The 1sσ level of ClLi¹⁹⁺ at R = 0.06 bohr

An electron in ℝ³ has H = −½Δ − 17/r_A − 3/r_B in atomic units, with A and B fixed 0.06 apart. In ξ = (r_A+r_B)/0.06 and η = (r_B−r_A)/0.06, 1sσ has axial angular momentum m = 0, no node in ξ and no node in η. We enclose the 1sσ eigenvalue E.

Bounds are rounded outwards (lower ones down, upper ones up). Gaps and percentages come from the printed numbers, unless stated otherwise.

At R = 0 the level is the 1s state of charge 20, at −200. At large R, 1sσ becomes A's n = 1 parabolic state with n₁ = 0, n₂ = 0, at −289/2.

With E = −(5000/9)p², 2r_Ar_B(H−E) splits into
X = −∂(ξ²−1)∂ + p²(ξ²−1) − 1.2ξ on ξ > 1 and Y = −∂(1−η²)∂ + p²(1−η²) − 0.84η on |η| < 1.
Let α be X's lowest eigenvalue, and β Y's lowest. Both grow with p, and they cancel at the p of 1sσ. So any p and λ with α ≥ λ ≥ −β prove E ≥ −(5000/9)p², and the reverse inequalities prove the reverse.

For a lower bound take p = 0.575 and λ = −0.095, and put ν = 1.2/2p = 24/23 and x = 1.15(ξ−1). Expand in Laguerre functions, f = e^(−x/2) Σ cₖLₖ(x). X is the diagonal 2.3(k+1/2) − ν(ν−1) − 1.2, plus D†D with D = x d/dx + x/2 − 1/23. D†D is a sum of squares that link neighbouring k. Dropping the squares that reach k ≥ 2 can only lower X + 0.095. It leaves a diagonal tail ≥ 4.59 and this form, exact in the proof and rounded here:
−0.0003686c₀² + 2.300c₁² + (0.04348c₀ + c₁)².
Gaussian elimination, here and below on the exact form, gives the pivots 0.00152 (c₀), 2.06 (c₁). Each negative one counts an eigenvalue under λ, and with no negative pivot, α ≥ −0.095.

On series Σ (2l+1)uₗPₗ(η) of Legendre polynomials, Y − 0.095 has the form Σ [(2l+1)(l²+l−0.935)uₗ² + 0.84(l+1)(uₗ−uₗ₊₁)² + 0.330625(l+1)(l+2)(uₗ−uₗ₊₂)²/(2l+3)]. Dropping the squares that reach l ≥ 4 leaves a tail ≥ 19.065 and this symmetric 4×4 band matrix:
l | diagonal | to l+1 | to l+2 | pivot
0 | 0.1254 | −0.84 | −0.2204 | 0.125
1 | 6.112 | −1.68 | −0.3968 | 0.486
2 | 29.75 | −2.52 | – | 8.85
3 | 80.37 | – | – | 77.1
With no negative pivot, β ≥ 0.095 and E ≥ −(5000/9)(0.575)² ≥ −183.7.

For an upper bound keep every square, but set the coefficients with k ≥ 2 or l ≥ 4 to zero, which can only raise α and β. At p = 0.572, λ = −0.1 and ν = 150/143, X + 0.1 gives
−0.007347c₀² + 2.281c₁² + (0.04895c₀ + c₁)² + (−0.9510c₁)²,
which is about −0.0050 at (c₀, c₁) = (1, 0), so α < −0.1. Y − 0.1 gives Σ [(2l+1)(l²+l−0.94)uₗ² + 0.84(l+1)(uₗ−uₗ₊₁)² + 0.327184(l+1)(l+2)(uₗ−uₗ₊₂)²/(2l+3)], which is about −1.0 at (u₀, u₁, u₂, u₃) = (39, 6, 1, 0). So β < 0.1 and E < −181.7.

Keeping N Laguerre and L Legendre terms, and tuning p, gives these bounds on E. The spreads are the distances between the two bounds on α, and on β, at the true p.
N | L | α spread | β spread | lower | upper | gap/(−E) | time
0 | 0 | – | – | −458 | none | – | 6 ms
2 | 2 | 0.0001 | 0.3 | −229 | −182 | 26% | 6 ms
2 | 4 | 0.0001 | 0.0001 | −183.170 | −183.132 | 0.021% | 5 ms
3 | 6 | 2×10⁻⁵ | 4×10⁻⁹ | −183.1400 | −183.1375 | 0.0014% | 8 ms
4 | 6 | 3×10⁻⁶ | 4×10⁻⁹ | −183.13868 | −183.13820 | 0.00026% | 6 ms
5 | 6 | 8×10⁻⁷ | 4×10⁻⁹ | −183.13845 | −183.13833 | 6.6×10⁻⁵% | 7 ms
6 | 6 | 2×10⁻⁷ | 4×10⁻⁹ | −183.138393 | −183.138363 | 1.6×10⁻⁵% | 8 ms
8 | 6 | 2×10⁻⁸ | 4×10⁻⁹ | −183.1383766 | −183.1383731 | 1.9×10⁻⁶% | 7 ms
The first row, with no squares, solves 2p + 0.6/p − 0.36/p² = 2.04. With long cuts but one whole group of squares omitted, the bound is −308 without 0.84(1−η) (68% too low), −222 without p²(1−η²) (21% too low) and −183.35 without D†D (0.12% too low).

Uncertified, the eigenfunctions of X and Y for 1sσ have ⟨ξ⟩ = 1.891, ⟨ξ²⟩ = 4.364, ⟨η⟩ = 0.276 and ⟨η²⟩ = 0.368. So ⟨1/r_A⟩ = (100/3)(1.891 + 0.276)/(4.364 − 0.368) = 18.1, ⟨1/r_B⟩ = (100/3)(1.891 − 0.276)/(4.364 − 0.368) = 13.5. Their unrounded values give ⟨−½Δ⟩ = 165 and, by the virial theorem, dE/dR = 310.

Changing B's charge at R = 0.06, cuts that reach a gap of 0.01% before rounding give:
Z_B | p | N | L | E
0 | 0.51 | 1 | 5 | [−144.51, −144.49]
0.75 | 0.53 | 2 | 5 | [−153.83, −153.82]
1.5 | 0.54 | 2 | 5 | [−163.38, −163.37]
2.25 | 0.56 | 2 | 5 | [−173.16, −173.14]
3 | 0.57 | 3 | 5 | [−183.15, −183.13]
3.75 | 0.59 | 3 | 5 | [−193.37, −193.35]
4.5 | 0.61 | 3 | 5 | [−203.82, −203.81]
The lowest m = 0 level is concave in Z_B, with slope −⟨1/r_B⟩, so the chords beside 3 prove 13.2 ≤ ⟨1/r_B⟩ ≤ 13.7.